A spin-4 Bose gas with collision energies 0, 0, 1, 1, 3: bounds for all particle numbers

N bosons of spin f = 4 share one spatial mode, so each has 9 states. With n_F the number of pairs of total spin F = 0, 2, 4, 6, 8,
H = n₄ + n₆ + 3 n₈.
Bound the ground-state energy E_N for every N, and the energy per pair e = lim 2E_N/N².

Bounds are rounded outwards (lower ones down, upper ones up). Gaps and percentages come from the printed numbers.

The energy per pair is linear in the fractions x_F of pairs with each F, and any condensate bounds it from above. In one Zeeman state the x_F are squared Clebsch–Gordan coefficients, and the energies are about 3 for |4⟩, 2.067 for |3⟩, 1.862 for |2⟩, 1.567 for |1⟩ and 1.506 for |0⟩. The lowest has x = (1/9, 100/693, 162/1001, 20/99, 490/1287). Among all superpositions of two Zeeman states, the following have the two lowest interior minima. The state √p |3⟩ + √(1 − p) |−2⟩ has (31/15) p² + (121/65) (1 − p)² + (3001/2145) p(1 − p), which is at most 1.3277 at p = 0.459. The state √p |3⟩ + √(1 − p) |−1⟩ has (31/15) p² + (4705/3003) (1 − p)² + (272/143) p(1 − p), which is at most 1.3478 at p = 0.356. Varying all 9 amplitudes gives e ≤ 1.3017, with x ≈ (0.001, 0.201, 0.103, 0.443, 0.252).

For k = 1, …, 8, the rank-k multipole's square, N + 2 Σ R_k(F) n_F with the 6j symbol R_k(F) = 9{4 4 F; 4 4 k}, isn't negative. So G_k = Σ R_k(F) x_F ≥ −1/(N − 1), which tends to 0. Minimizing over the x_F under such conditions bounds e from below. Start from e ≥ 0 at x₀ = 1, and each time impose the violated one that gains most. Bounds come from the unrounded minima.
1. G₁ = (−20 x₀ − 17 x₂ − 10 x₄ + x₆ + 16 x₈)/20 is −1 there. Imposing G₁ ≥ 0 gives e ≥ 0.9444, at x₂ = 1/18 and x₆ = 17/18. In its place, G₃ (which was −1.0) would give 0.3139, G₅ (which was −1.0) would give no gain and G₇ (which was −1.0) would give no gain.
2. G₂ = (1540 x₀ + 883 x₂ − 230 x₄ − 791 x₆ + 784 x₈)/1540 is −0.453 there. Imposing G₂ ≥ 0 gives e ≥ 1.2186, at x₂ ≈ 0.251, x₆ ≈ 0.514 and x₈ ≈ 0.235. In its place, G₃ (which was −0.16) would give 1.1538.
3. G₃ = (−770 x₀ − 167 x₂ + 365 x₄ − 119 x₆ + 196 x₈)/770 is −0.0741 there. Imposing G₃ ≥ 0 gives e ≥ 1.2999, at x₂ ≈ 0.202, x₄ ≈ 0.103, x₆ ≈ 0.444 and x₈ ≈ 0.251. In its place, G₆ (which was −0.020) would give 1.2188.
All 8 now hold. As Σ x_F = 1,
x₄ + x₆ + 3 x₈ = 1673/1287 + (1087/715) G₁ + (47/117) G₂ + (214/195) G₃ + (131/143) x₀,
so for every N, (1673/1287) N(N − 1) − (3886/1287) N ≤ 2E_N ≤ 1.3017 N(N − 1).

Unrounded, the best condensate has G₁ ≈ 0, G₂ ≈ 0.0017, G₃ ≈ 0, G₄ ≈ 0.13, G₅ ≈ 0.25, G₆ ≈ 0.030, G₇ ≈ 0.11, G₈ ≈ 0.12. With its energy rounded up to 1.3017, the excess of 0.0018 over 1.2999 comes from the certificate's terms (multiplier times value in the unrounded state), led by (131/143)·0.00110 for x₀ (56%) and (47/117)·0.00169 for G₂ (38%). The other 6% is rounding.

Any q of the bosons have at least the q-particle ground energy, so that energy per pair also bounds e. It can be taken for the plain H, or after subtracting the best multiples of the G_k.
q | levels | e ≥, plain | e ≥, with G_k | gap | time
2 | 5 | 0.0000 | 1.2999 | 0.56% | <1 ms
3 | 13 | 0.5873 | 1.2999 | 0.56% | 70 ms
4 | 33 | 0.6757 | 1.2999 | 0.56% | 0.1 s
6 | 151 | 0.9479 | 1.2999 | 0.56% | 0.3 s
8 | 526 | 1.0407 | 1.2999 | 0.56% | 0.7 s
Gaps are shares of 73/45 − 1.3017, the gain over the mean pair energy. So 1.2999 ≤ e ≤ 1.3017. With the energy capped at that upper bound, the linear program proves that the optimal condensate has x₀ ≤ 0.002 and a spin per boson, √(20 G₁), of at most 0.16.

At finite N, the bounds on E_N are:
N | ≥ (same certificate) | ≥ (linear program at this N) | ≤ (diagonalization) | ≤ (condensate)
6 | 10.4 | 10.9 | 14.3 | 19.6
8 | 24.3 | 24.3 | 29.2 | 36.5
9 | 33.2 | 33.2 | 37.6 | 46.9
12 | 67.6 | 67.6 | 74.2 | 86.0
16 | 131.8 | 131.8 | 140.3 | 156.3